A quantum dot of ten unit cubes in three layers

Layer 1:
· · ·
· A B
C · ·

Layer 2:
· · ·
D E ·
F G ·

Layer 3:
H · ·
I J ·
· · ·

Layers are stacked along z, with x to the right and y up the page. Bound the lowest eigenvalue λ of the continuum −∇² in the union of A to J, with ψ = 0 on its surface. Where is the coarse lower bound's slack?

Bounds are rounded outwards (lower ones down, upper ones up). Gaps come from the printed bounds.

Enlarging the dot lowers λ, so the enclosing 3×3×3 box gives λ ≥ π²(1/9 + 1/9 + 1/9) ≥ 3.289. The ball of the same volume 10, with a radius just under 1.3366, lies lower too (Faber–Krahn), so λ ≥ π²/1.3366² ≥ 5.524. Along a wall-to-wall chord of length ℓ, the kinetic energy is at least π²/ℓ² per unit probability. Summed over the axis-parallel chords through a point, 1/ℓ² is 1/9 + 1/4 + 1/4 = 11/18 in E; 1/4 + 1/4 + 1/4 = 3/4 in D, F and I; 1/9 + 1/4 + 1 = 49/36 in A and J; 1/4 + 1/4 + 1 = 3/2 in G; 1/4 + 1 + 1 = 9/4 in B, C and H. So λ ≥ 11π²/18 ≥ 6.031.

A plane section, which costs at least its own lowest level (certified separately), can replace two of the chords. Each cube then pays for its section and for the chord normal to it.

normal | sections and their lower bounds | a cheapest cube | λ ≥
x | AEGJ 8.10; CDFHI 8.12; B 19.73 | A: 8.10 + π²/4 | 10.56
y | ABDEIJ 4.66; CFG 9.58; H 19.73 | D: 4.66 + π²/4 | 7.12
z | DEFG 4.93; HIJ 9.58; AB 12.33; C 19.73 | E: 4.93 + π²/9 | 6.02

The inscribed 2×2×1 box DEFG gives λ ≤ 3π²/2 ≤ 14.81. A better trial state mixes the normalized ground states of four boxes, each extended by zero: u₁ on DEFG (2×2×1, level 14.81), u₂ on DEIJ (2×1×2, level 14.81), u₃ on AEJ (1×1×3, level 20.84) and u₄ on CF (1×1×2, level 22.21). Where they overlap, (∫uᵢuⱼ, ∫∇uᵢ·∇uⱼ) is (0.360, 2.67) for u₁u₂; (0.258, 1.56) for u₁u₃; (0.216, 1.61) for u₁u₄; (0.486, 6.54) for u₂u₃. These are rounded to the safe side, and ψ = 10u₁ + 9u₂ + 2u₃ + u₄ has ∫ψ² ≥ 282.936 and ∫|∇ψ|² ≤ 3596.82, so λ ≤ 12.72.

Hersch's method gives each shared face its own number p, and adds p∫ψ² over that face to the energy on one side and −p∫ψ² on the other, which changes nothing in total. Each cube then separates into intervals with these Robin coefficients at their ends (∞ at walls), and λ is at least the lowest cube's level. The table gives each interval's two coefficients and its ground state, with rounded constants and coordinates measured within the cube, and adds up the exact levels, each rounded down.

cube | x ends: ground state | y | z | level ≥
A | (∞, 3.1): sin(2.47x) | (∞, ∞): sin(πy) | (∞, −2.4): sinh(2.36z) | 6.09 + 9.86 − 5.56 = 10.39
B | (−3.1, ∞): sinh(3.09(1−x)) | (∞, ∞): sin(πy) | (∞, ∞): sin(πz) | −9.54 + 9.86 + 9.86 = 10.18
C | (∞, ∞): sin(πx) | (∞, ∞): sin(πy) | (∞, −3.1): sinh(3.09z) | 9.86 + 9.86 − 9.54 = 10.18
D | (∞, −0.1): sin(1.50x) | (0.8, ∞): sin(1.96(1−y)) | (∞, 0.9): sin(1.99z) | 2.26 + 3.83 + 3.97 = 10.06
E | (0.1, ∞): sin(1.63(1−x)) | (1.4, ∞): sin(2.15(1−y)) | (2.4, 1.3): cos(1.64z − 0.97) | 2.66 + 4.61 + 2.69 = 9.96
F | (∞, 0.5): sin(1.84x) | (∞, −0.8): sin(0.759y) | (3.1, ∞): sin(2.47(1−z)) | 3.37 + 0.57 + 6.09 = 10.03
G | (−0.5, ∞): sin(1.17(1−x)) | (∞, −1.4): sinh(1.14y) | (∞, ∞): sin(πz) | 1.35 − 1.31 + 9.86 = 9.90
H | (∞, ∞): sin(πx) | (−3.1, ∞): sinh(3.09(1−y)) | (∞, ∞): sin(πz) | 9.86 − 9.54 + 9.86 = 10.18
I | (∞, 0.6): sin(1.88x) | (∞, 3.1): sin(2.47y) | (−0.9, ∞): sin(0.542(1−z)) | 3.53 + 6.09 + 0.29 = 9.91
J | (−0.6, ∞): sin(1.05(1−x)) | (∞, ∞): sin(πy) | (−1.3, ∞): sinh(0.978(1−z)) | 1.10 + 9.86 − 0.96 = 10.00

Hence λ ≥ 9.90, set by G, which falls short of the planes' 10.56. Subdividing tightens this. Each row below uses the optimal p on its grid for the lower bound, and Rayleigh–Ritz with piecewise triquadratic functions for the upper one. Graded parts grow as 1:3:5 from both ends.

parts per side | numbers p | functions | lower | upper | gap/upper | time
1 | 11 | 23 | 10.01 | 11.76 | 15% | 10 ms
2 equal | 164 | 375 | 10.53 | 11.53 | 8.7% | 40 ms
4 equal | 1616 | 3983 | 10.95 | 11.42 | 4.1% | 0.4 s
4 graded | 1616 | 3983 | 11.07 | 11.39 | 2.8% | 0.4 s
6 graded | 5796 | 14663 | 11.20 | 11.37 | 1.5% | 3.0 s

With undivided cubes, the best p makes all 10 levels equal, and their Lagrange multipliers act as probabilities. On the best trial state the 10 inequalities have a total slack of 11.37 − 10.01 ≈ 1.4. The shares, uncertified, are:

cube | multiplier | trial probability | slack
E | 28.2% | 32.2% | 29.8%
D | 25.3% | 27.3% | 26.8%
F | 13.4% | 11.2% | 15.6%
I | 12.1% | 10.1% | 15.0%
G | 9.3% | 9.4% | 3.0%
J | 6.9% | 7.9% | 3.1%
A | 2.1% | 1.1% | 4.0%
C | 1.3% | 0.4% | 1.4%
H | 1.2% | 0.4% | 1.2%
B | 0.2% | <0.1% | 0.1%